Bounds on the spin states of a dimer of face-sharing t₂g ions with five electrons

The cluster has six orbitals and five electrons, with model parameters in eV:
- ions A and B: orbitals a, e and e′ at ε = 0, with a raised by 1; U = 2, J = 0.3
Each atom has Σ εᵢnᵢ + U Σ nᵢ↑nᵢ↓, plus Kanamori's (U − 5J/2)nᵢnⱼ − 2J Sᵢ·Sⱼ + J(c†ᵢ↑c†ᵢ↓cⱼ↓cⱼ↑ + h.c.) for each pair of its orbitals. The hopping −t Σσ (c†ᵢσ cⱼσ + h.c.) has t = 0.2 for A(a)–B(a); t = −0.05 for A(e)–B(e) and A(e′)–B(e′).

E(S) is this finite model's lowest energy with total spin S, measured from 5.4 eV, the rounded minimum without hopping. Which spin is lowest, and how much of the Hilbert space does a proof need?

Bounds are rounded outwards (lower ones down, upper ones up, after a tiny safety margin that can shift even round values). Unless stated otherwise, differences and percentages come from the printed numbers, and those marked ≤ are rounded up.

Write n(s) for an atom with n electrons and spin s. The atomic multiplets used below are
- A and B: 1(1/2) at 0 and 1; 2(1) at 1.1 and 2.1; 2(0) at 1.7, 2.2 and 2.7; 3(3/2) at 4.3; 3(1/2) at 4.456, 5.2, 5.8 and 6.544; 4(0) at 8.924 and 9.7; 4(1) at 9.1

Sort the states of spin S into classes by the multiplet on each atom, merging classes that differ by a symmetry of the bond pattern. If a state's parts have lengths xₖ, then ⟨H⟩ ≥ Σ fₖxₖ² − 2Σ τₖₗxₖxₗ, where fₖ is class k's atomic energy and τₖₗ, for l < k, is the norm of the hopping between two classes. So this comparison matrix's lowest eigenvalue bounds E(S) from below. H also conserves the parity of the electron count in each of {A(a), B(a)}, {A(e), B(e)} and {A(e′), B(e′)}, so each parity sector can have its own matrix, and E(S) is at least the least of their bounds. Numerically a lowest state lies in (odd, even, even) for S = 1/2, 3/2 and 5/2. There the matrix has 18 classes for S = 1/2, six classes for S = 3/2 and one class for S = 5/2, of which the table lists the main ones. Hopping within a class lowers f by the amount shown.

class | A B | f | τ to earlier rows, S = 1/2 | τ to earlier rows, S = 3/2 | τ to earlier rows, S = 5/2 | x² at the bound, S = 5/2 | true weight
1 | 3(3/2) 2(1) | 0 | 0.0667 within | 0.133 within | 0.200 within | 1.000 | 1.000
2 | 3(3/2) 2(0) | 0.6 | no such state | – | no such state | – | –
3 | 3(1/2) 2(1) | 0.9 | 0.189 to 1, 0.0667 within | 0.149 to 1, 0.200 to 2, 0.133 within | no such state | – | –
4 | 3(1/2) 2(1) | 1.156 | 0.0808 to 1, 0.0247 to 3, 0.00211 within | 0.0639 to 1, 0.0495 to 2, 0.0495 to 3, 0.00422 within | no such state | – | –
5 | 3(1/2) 2(0) | 1.5 | 0.200 to 3, 0.0606 to 4, 0.200 within | no such state | no such state | – | –
6 | 3(1/2) 2(0) | 1.756 | 0.0742 to 3, 0.00365 to 4, 0.0428 to 5, 0.00211 within | no such state | no such state | – | –
7 | 3(1/2) 2(0) | 2 | 0.0437 to 4, 0.0253 to 6 | no such state | no such state | – | –
8 | 3(1/2) 2(0) | 2.1 | 0.0428 to 4, 0.0247 to 6, 0.195 to 7 | no such state | no such state | – | –
9 | 3(1/2) 2(0) | 2.6 | 0.0437 to 4, 0.0253 to 6, 0.189 within | no such state | no such state | – | –
10 | 3(1/2) 2(1) | 3.244 | 0.0119 to 1, 0.00363 to 3, 0.0144 to 4, 0.00889 to 5, 0.0249 to 6, 0.00778 to 7, 0.00629 to 8, 0.00778 to 9, 0.0979 within | 0.00937 to 1, 0.00726 to 2, 0.00726 to 3, 0.0287 to 4, 0.196 within | no such state | – | –
11 | 4(1) 1(1/2) | 3.7 | 0.0817 to 1, 0.0250 to 3, 0.0989 to 4, 0.0612 to 5, 0.171 to 6, 0.0421 to 7, 0.0433 to 8, 0.0421 to 9, 0.0145 to 10 | 0.0645 to 1, 0.0500 to 2, 0.0500 to 3, 0.198 to 4, 0.0290 to 10 | no such state | – | –
12 | 3(1/2) 2(0) | 3.844 | 0.0109 to 3, 0.0249 to 4, 0.00629 to 5, 0.0144 to 6, 0.00449 to 7, 0.00363 to 8, 0.00449 to 9, 0.170 to 10, 0.0252 to 11, 0.0979 within | no such state | no such state | – | –
13 | 4(0) 1(1/2) | 4.3 | 0.0750 to 3, 0.171 to 4, 0.0433 to 5, 0.0989 to 6, 0.0243 to 7, 0.0250 to 8, 0.0243 to 9, 0.0252 to 10, 0.0145 to 12 | no such state | no such state | – | –
14 | 4(0) 1(1/2) | 4.524 | 0.0859 to 4, 0.0496 to 6, 0.00807 to 9, 0.00173 to 10, 0.000998 to 12 | no such state | no such state | – | –

With their entries unrounded, the whole matrices' lowest eigenvalues are at least −0.1144, −0.1649 and −0.2001. Next, keep all states below a cut in f. Alone they give an upper bound. Keeping their coupling to the rest, whose own block is replaced by floors from its comparison matrix, gives a lower bound. For S = 5/2 the cuts keep 2, 6 and 6 of 6 states. The last row is a verified diagonalization, and the others took 0.8 s in all.

method | E(1/2) | E(3/2) | E(5/2)
classes by charge alone | ≥ −0.137 | ≥ −0.177 | ≥ −0.201
classes by multiplet | ≥ −0.115 | ≥ −0.165 | ≥ −0.201
classes by multiplet and parity | ≥ −0.115 | ≥ −0.165 | ≥ −0.201
cut at 1 eV | [−0.114, −0.099] | [−0.158, −0.152] | [−0.201, −0.199]
cut at 3 eV | [−0.109, −0.105] | [−0.158, −0.155] | [−0.201, −0.199]
cut at 6 eV | [−0.108, −0.107] | [−0.158, −0.157] | [−0.201, −0.199]
all states | [−0.1078, −0.1077] | [−0.1571, −0.1570] | [−0.2001, −0.1999]

For S = 5/2 the multiplet bound in the sector shown is tight to 10⁻⁶ eV before rounding. The ground state is a sextet, and the quartet is 42.8 to 43.1 meV higher. Given its upper bound, the rows down to classes by charge alone already exclude the other spins shown. Successive intervals from S = 1/2 are in the ratio 1 : 0.87, where a Heisenberg coupling gives 1 : 5/3 and pure double exchange gives equal ones.

With every hopping scaled, the bound by multiplet and parity and a numerical eigenvector give these brackets.

factor | E(1/2) | E(3/2) | E(5/2) | width/|E(5/2)|
0.25 | [−0.01962, −0.01951] | [−0.03520, −0.03506] | [−0.05001, −0.04999] | ≤0.05%
0.5 | [−0.04519, −0.04436] | [−0.07424, −0.07324] | [−0.10001, −0.09999] | ≤0.03%
1.5 | [−0.209, −0.186] | [−0.274, −0.248] | [−0.30001, −0.29999] | ≤0.01%
2 | [−0.327, −0.276] | [−0.402, −0.346] | [−0.40001, −0.39999] | ≤0.01%